How small can W¹⁸⁺ be?

The tungsten ion W¹⁸⁺ has 56 electrons and a fixed nucleus, with H = Σᵢ(−½∇ᵢ² − 74/rᵢ) + W (continuum, nonrelativistic, atomic units), where W sums 1/rᵢⱼ over 1540 pairs. What do bounds on energies prove about ⟨Σrᵢ⟩, ⟨Σrᵢ²⟩ and ⟨Σ1/rᵢ²⟩ in an exact ground state, of energy E?

Bounds are rounded outwards (lower ones down, upper ones up), as are the two percentages that pin ⟨Σ1/rᵢ²⟩. The gap and percentages come from the printed numbers.

The Hartree–Fock determinant [Kr] 4d¹⁰ 4f¹⁰ ⁵I gives E ≤ −15169. So for an observable A and any number t, a lower bound L on H + tA gives, in the ground state, t⟨A⟩ ≥ L − E ≥ L + 15169. Smearing the 56 electrons to Gaussians of width s lowers their repulsion, and their difference from a screening charge (charges q shaped like exp(−r²/a²)) has a positive Coulomb energy. Dropping that square gives Onsager's inequality W ≥ Σᵢu(rᵢ) − D, with u(r) = maxₛ[Σq erf(r/√(a² + s²))/r − 1/(√(2π)s)] and D = ΣΣqq′/√(π(a² + a′²)). That leaves independent electrons, whose lowest levels we add up. At t = 0, (q, a) = (1.7, 0.02), (6.1, 0.057), (16.2, 0.15), (31.7, 0.41) gives D ≤ 5090.36 (the unrounded sum of self-energies near 57.6, 260, 698, 978 and cross terms near 194, 205, 148, 695, 527, 1327). At a few radii, with one term for each Gaussian and the smeared electron's self-energy last, adding the terms as rounded:

r | best s | u(r) | screened charge 74 − ru
0.01 | 0.014 | 74 + 116 + 121 + 87 − 28 = 370 | 70.3
0.02 | 0.016 | 62 + 112 + 120 + 87 − 25 = 356 | 66.9
0.05 | 0.025 | 33.1 + 90.8 + 116.0 + 86.7 − 16.0 = 310.6 | 58.5
0.1 | 0.040 | 17.0 + 58.4 + 103.3 + 85.2 − 10.0 = 253.9 | 48.6
0.2 | 0.066 | 8.5 + 30.5 + 74.2 + 79.9 − 6.0 = 187.1 | 36.6
0.5 | 0.15 | 3.40 + 12.20 + 32.37 + 56.72 − 2.66 = 102.03 | 23.0
1 | 0.36 | 1.70 + 6.10 + 16.20 + 31.40 − 1.11 = 54.29 | 19.7

Lower bounds on the filled levels of −½∇² − 74/r + u are 1s² −2382.85, 2s² −409.77, 2p⁶ −394.93, 3s² −107.79, 3p⁶ −100.66, 3d¹⁰ −87.06, 4s² −35.02, 4p⁶ −31.93, 4d¹⁰ −26.19, 4f¹⁰ −18.50, so E ≥ −10353.48 − 5090.36 ≥ −15444. That gap, 275 or 1.8% of the upper bound's size, gets divided by t, so t can't be small, while a large t distorts the atom.

The virial theorem puts the kinetic energy at T ≤ 15444. Hardy's inequality gives ⟨Σ1/rᵢ²⟩ ≤ 8T ≤ 123552. Filling oscillator shells, 2 × 1.5 + 6 × 2.5 + 12 × 3.5 + 20 × 4.5 + 16 × 5.5 = 238, gives ⟨Σrᵢ²⟩ ≥ 238²/2T ≥ 1.83. Filling hydrogenic ones gives ⟨Σ1/rᵢ⟩ ≤ 2√((2/2 + 8/8 + 18/18 + 28/32)T) ≤ 490, so ⟨Σrᵢ⟩ ≥ 56²/490 ≥ 6.4. Adding tA to the one-electron potential, and refitting the screening, gives, around the best t:

A | t | L | ⟨A⟩
Σ1/rᵢ² | −0.015 | −15905 | ≤ 49067
Σ1/rᵢ² | −0.03 | −16437 | ≤ 42267
Σ1/rᵢ² | −0.07 | −18450 | ≤ 46872
Σ1/rᵢ² | 0.03 | −14678 | ≥ 16366
Σ1/rᵢ² | 0.07 | −13872 | ≥ 18528
Σ1/rᵢ² | 0.15 | −12689 | ≥ 16533
Σrᵢ | 100 | −13889 | ≥ 12.8
Σrᵢ | 200 | −12521 | ≥ 13.2
Σrᵢ | 500 | −8926 | ≥ 12.4
Σrᵢ² | 150 | −14565 | ≥ 4.02
Σrᵢ² | 300 | −13901 | ≥ 4.22
Σrᵢ² | 700 | −12500 | ≥ 3.81

With the term 300r², (q, a) = (1.5, 0.019), (4.8, 0.051), (12.5, 0.12), (37.2, 0.28) gives D ≤ 6215.97 and, per electron, the lower bounds 1s² −2346.81, 2s² −374.30, 2p⁶ −359.35, 3s² −69.27, 3p⁶ −62.62, 3d¹⁰ −50.13, 4s² 28.18, 4p⁶ 30.47, 4d¹⁰ 33.82, 4f¹⁰ 35.19, so H + tA ≥ −7684.60 − 6215.97 ≥ −13901. Hence ⟨Σrᵢ²⟩ ≥ (−13901 + 15169)/300 ≥ 4.22.

With the term 200r, (q, a) = (1.6, 0.019), (5.2, 0.054), (12.3, 0.12), (36.8, 0.28) gives D ≤ 6251.80 and, per electron, the lower bounds 1s² −2339.40, 2s² −357.80, 2p⁶ −344.58, 3s² −42.00, 3p⁶ −36.11, 3d¹⁰ −25.33, 4s² 56.62, 4p⁶ 58.93, 4d¹⁰ 62.58, 4f¹⁰ 65.49, so H + tA ≥ −6268.32 − 6251.80 ≥ −12521. Hence ⟨Σrᵢ⟩ ≥ (−12521 + 15169)/200 ≥ 13.2.

The term −0.03/r² lowers the effective l of s states to √(¼ − 0.06) − ½ = −0.064. Then (q, a) = (1.7, 0.018), (6.2, 0.055), (16.5, 0.15), (31.3, 0.41) gives D ≤ 5168.22 and, per electron, the lower bounds 1s² −2757.97, 2s² −447.47, 2p⁶ −403.69, 3s² −115.77, 3p⁶ −102.25, 3d¹⁰ −87.42, 4s² −37.09, 4p⁶ −32.35, 4d¹⁰ −26.30, 4f¹⁰ −18.50, so H + tA ≥ −11268.54 − 5168.22 ≥ −16437. Hence ⟨Σ1/rᵢ²⟩ ≤ (−16437 + 15169)/(−0.03) ≤ 42267.

For comparison, per electron in the determinant's (not canonical) orbitals:

subshell | ⟨1/r²⟩ | ⟨r⟩ | ⟨r²⟩
1s | 10818 | 0.0205 | 0.000560
2s | 1203 | 0.0864 | 0.00875
2p | 402 | 0.0731 | 0.00647
3s | 270 | 0.219 | 0.0546
3p | 90.1 | 0.209 | 0.0505
3d | 52.1 | 0.183 | 0.0393
4s | 68.4 | 0.480 | 0.259
4p | 22.6 | 0.485 | 0.266
4d | 12.2 | 0.493 | 0.279
4f | 6.87 | 0.503 | 0.297
sum over all 56 | 28519 | 18.0 | 8.74

So ⟨Σ1/rᵢ²⟩, of which 1s supplies 76%, is pinned between 64% and 149% of the determinant's value. The bound on ⟨Σrᵢ⟩ reaches 73% (from T alone, 36%), and that on ⟨Σrᵢ²⟩, of which 4f supplies 34%, reaches 48% (from T alone, 21%). Neither gets an upper bound, since for t < 0 the energy is unbounded below.